One electron in HeH₃⁴⁺, with neighbouring nuclei 0.5 bohr apart

Nuclei of charges 2, 1, 1 and 1 are fixed at the corners of a regular tetrahedron of edge 0.5 bohr. In atomic units and in the continuum, an electron has h = −∇²/2 − Σ Zₖ/rₖ. Bound its lowest level E.

Final and intermediate bounds are rounded outwards (lower ones down, upper ones up), with their coefficients and those of P rounded in the safe direction. Gaps come from the printed bounds.

1. The united atom. With kinetic shares 2/5, 1/5, 1/5, 1/5, h is an average of atoms of charge 5, so E ≥ −5²/2 = −12.5.

2. One function on each nucleus. With K = (κ² − ∇²)/2, each 1/rₖ is K/κ on e^(−κrₖ) and at most K/(2κ) on its K-orthogonal complement (Coulomb Sturmians). In K's inner product their normalized overlap is S = (1 + κd)e^(−κd) at distance d. So h's nth level is at least −κ²/2 if Σ Zₖ + λₙ ≤ 2κ, where λₙ is the nth largest eigenvalue of SₖₗZₗ.
At κ = 3.97, S is at most 0.4101 (d = 0.5), and λ₁ is at most the largest row sum with the weights 1, 0.75, 0.75, 0.75:
nucleus 1: 2 + 2.25·0.4101 ≤ 2.923
nuclei 2, 3 and 4: 1 + (3.5·0.4101)/0.75 ≤ 2.914
As 5 + 2.923 ≤ 2·3.97, E ≥ −3.97²/2 ≥ −7.881.

3. Sharing between pairs of nuclei. Take a charge 2/3 from each end of 1–2, 1–3, 1–4 and a charge 1/6 from each end of 2–3, 2–4, 3–4, and share the kinetic energy in proportion to charge. That makes h an average of diatomics h′ with charges 5/2 and 5/2. Let R be a diatomic's length, and r₁ and r₂ the distances to its ends. Put ξ = (r₁ + r₂)/R, η = (r₂ − r₁)/R, x = η² and ψ = (ξ + c)^σ·e^(−pξ)P(x), with σ = 5R/(2p) − 1. Then h′ψ/ψ + 2p²/R² = (GP/P − f)/(2r₁r₂), where y = 1/(ξ + c),
f = σ[2pc + σ + 1 − 2(p(c² − 1) + cσ)y + (σ − 1)(c² − 1)y²] and GP = (1 − x)(p²P − 2P′ − 4xP″) + 4xP′.
By Barta's inequality, P > 0 and GP ≥ P·max f prove that h′ is at least −2p²/R². P comes from the power series, and a polynomial is nonnegative on [0, 1] if its coefficients' running sums are.
R = 0.5, p = 1.03: σ = 2.5/2.06 − 1 ≈ 0.21359, and c = 0.9 gives f ≤ 0.656 + 0.002y + 0.032y² ≤ 0.666 for 0 < y ≤ 1/1.9. P = 1 + 0.19x + 0.01x² has GP − 0.666P = 0.0149 + 0.034131x + 0.002378x² − 0.010609x³, with running sums 0.0149, 0.049031, 0.051409, 0.0408. So h′ ≥ −2·1.03²/0.5² ≥ −8.488.
R = 0.5, p = 1.03: σ = 2.5/2.06 − 1 ≈ 0.21359, and c = 0.9 gives f ≤ 0.656 + 0.002y + 0.032y² ≤ 0.666 for 0 < y ≤ 1/1.9. P = 1 + 0.19x + 0.01x² has GP − 0.666P = 0.0149 + 0.034131x + 0.002378x² − 0.010609x³, with running sums 0.0149, 0.049031, 0.051409, 0.0408. So h′ ≥ −2·1.03²/0.5² ≥ −8.488.
Hence E ≥ −0.8·8.488 − 0.2·8.488 = −8.488.

4. A trial state. Put (3 + 3s + s²)e^(−s) at the centre of charge, with s = 5.3r. Its kinetic energy is (3/22)·5.3², and its potential is 5.3·v(s), with v = 1/s − (1/s + 148/99 + 98s/99 + 4s²/11 + 2s³/27 + 2s⁴/297)e^(−2s).
Charge 2 at distance 0.5√0.24: s ≤ 1.2983 and v ≥ 0.44645.
Charge 3 at distance 0.5√0.44: s ≤ 1.7579 and v ≥ 0.40851.
So E ≤ (3/22)·5.3² − 5.3·(2·0.44645 + 3·0.40851) ≤ −7.397.

Result: −7.881 ≤ E ≤ −7.397. Relative to the trial state's total binding, 7.397, the gaps are 69.0% (united atom), 6.5% (Sturmians) and 14.7% (pairs of nuclei). A Gaussian basis gives −7.518 (uncertified), 0.363 above the lower bound and 0.121 below the upper. The nuclei repel by 9/0.5 = 18, so the total is at least 10.119, above the −2 of separated nuclei.

Second case. Nuclei of charges 2, 1, 1 and 1 are fixed at the corners of a regular tetrahedron of edge 1.2 bohr.

1. The united atom. As in the last case.

2. One function on each nucleus.
At κ = 3.53, S is at most 0.0758 (d = 1.2), and λ₁ is at most the largest row sum with the weights 1, 0.17, 0.17, 0.17:
nucleus 1: 2 + 0.51·0.0758 ≤ 2.039
nuclei 2, 3 and 4: 1 + (2.34·0.0758)/0.17 ≤ 2.044
As 5 + 2.044 ≤ 2·3.53, E ≥ −3.53²/2 ≥ −6.231.

3. Sharing between pairs of nuclei. Take a charge 2/3 from each end of 1–2, 1–3, 1–4 and a charge 1/6 from each end of 2–3, 2–4, 3–4, and share the kinetic energy in proportion to charge. That makes h an average of diatomics h′ with charges 5/2 and 5/2.
R = 1.2, p = 2.04: σ = 6/4.08 − 1 ≈ 0.47059, and c = 0.9 gives f ≤ 2.421 − 0.033y + 0.048y² ≤ 2.421 for 0 < y ≤ 1/1.9. P = 1 + 0.87x + 0.21x² has GP − 2.421P = 0.0006 + 0.052722x + 0.944934x² − 0.873936x³, with running sums 0.0006, 0.053322, 0.998256, 0.12432. So h′ ≥ −2·2.04²/1.2² ≥ −5.78.
R = 1.2, p = 2.04: σ = 6/4.08 − 1 ≈ 0.47059, and c = 0.9 gives f ≤ 2.421 − 0.033y + 0.048y² ≤ 2.421 for 0 < y ≤ 1/1.9. P = 1 + 0.87x + 0.21x² has GP − 2.421P = 0.0006 + 0.052722x + 0.944934x² − 0.873936x³, with running sums 0.0006, 0.053322, 0.998256, 0.12432. So h′ ≥ −2·2.04²/1.2² ≥ −5.78.
Hence E ≥ −0.8·5.78 − 0.2·5.78 = −5.78.

4. A ball around each nucleus. For any vector field F, −∇² ≥ div F − F². Take F outward, of size Z(1 − x²) with x = r/a, in disjoint balls of radius a, and zero outside. In a ball that leaves the potential −W, with W ≤ Z²(1 − x²)²/2 + 2Zx/a + Σ Zₖ/(dₖ − ax), summed over the other nuclei at distances dₖ. That sum is convex, so it lies below its chord. The resulting quartic is convex for x ≥ 0.6, and below that x² − x⁴/2 ≥ 0.82x². Outside the balls the attraction is harmonic, so it peaks on a surface, where it's below W. Hence E ≥ −max W.
Nucleus 1, a = 0.66: the chord runs from 3/1.2 = 2.5 to 3/0.54 ≤ 5.556, so
W ≤ 4.5 + 9.117x − 4x² + 2x⁴ ≤ max(4.5 + 0.6·9.117 − 0.36·3.28, 11.617) = 11.617.
Nuclei 2, 3 and 4, a = 0.54: the chord runs from 4/1.2 ≤ 3.334 to 4/0.66 ≤ 6.061, so
W ≤ 3.834 + 6.431x − x² + x⁴/2 ≤ max(3.834 + 0.6·6.431 − 0.36·0.82, 9.765) = 9.765.
So E ≥ −11.617.

5. A trial state. Put e^(−s) at nucleus 1, with s = 2.1r. Its kinetic energy is (1/2)·2.1², and its potential is 2.1·v(s), with v = 1/s − (1/s + 1)e^(−2s).
Charge 2 at the centre: v = 1.
Charge 3 at distance 1.2: s = 2.52 and v ≥ 0.38778.
So E ≤ (1/2)·2.1² − 2.1·(2 + 3·0.38778) ≤ −4.438.

Result: −5.78 ≤ E ≤ −4.438. Relative to the trial state's total binding, 4.438, the gaps are 182% (united atom), 40.4% (Sturmians), 30.2% (pairs of nuclei) and 162% (balls). A Gaussian basis gives −4.719 (uncertified). The nuclei repel by 9/1.2 = 7.5, so the total is at least 1.72, above the −2 of separated nuclei.

Third case. Nuclei of charges 2, 1, 1 and 1 are fixed at the corners of a regular tetrahedron of edge 3 bohr.

1. The united atom. As in the last case.

2. A ball around each nucleus.
Nucleus 1, a = 1.65: the chord runs from 3/3 = 1 to 3/1.35 ≤ 2.223, so
W ≤ 3 + 3.648x − 4x² + 2x⁴ ≤ max(3 + 3.648²/(4·3.28), 4.648) = 4.648.
Nuclei 2, 3 and 4, a = 1.35: the chord runs from 4/3 ≤ 1.334 to 4/1.65 ≤ 2.425, so
W ≤ 1.834 + 2.573x − x² + x⁴/2 ≤ max(1.834 + 0.6·2.573 − 0.36·0.82, 3.907) = 3.907.
So E ≥ −4.648.

3. A trial state. Put e^(−s) at nucleus 1, with s = 2r. Its kinetic energy is (1/2)·2², and its potential is 2·v(s), with v = 1/s − (1/s + 1)e^(−2s).
Charge 2 at the centre: v = 1.
Charge 3 at distance 3: s = 6 and v ≥ 0.16665.
So E ≤ (1/2)·2² − 2·(2 + 3·0.16665) ≤ −2.999.

Result: −4.648 ≤ E ≤ −2.999. Relative to the trial state's total binding, 2.999, the gaps are 317% (united atom) and 55.0% (balls). The nuclei repel by 9/3 = 3, so the total is at least −1.648, above the −2 of separated nuclei.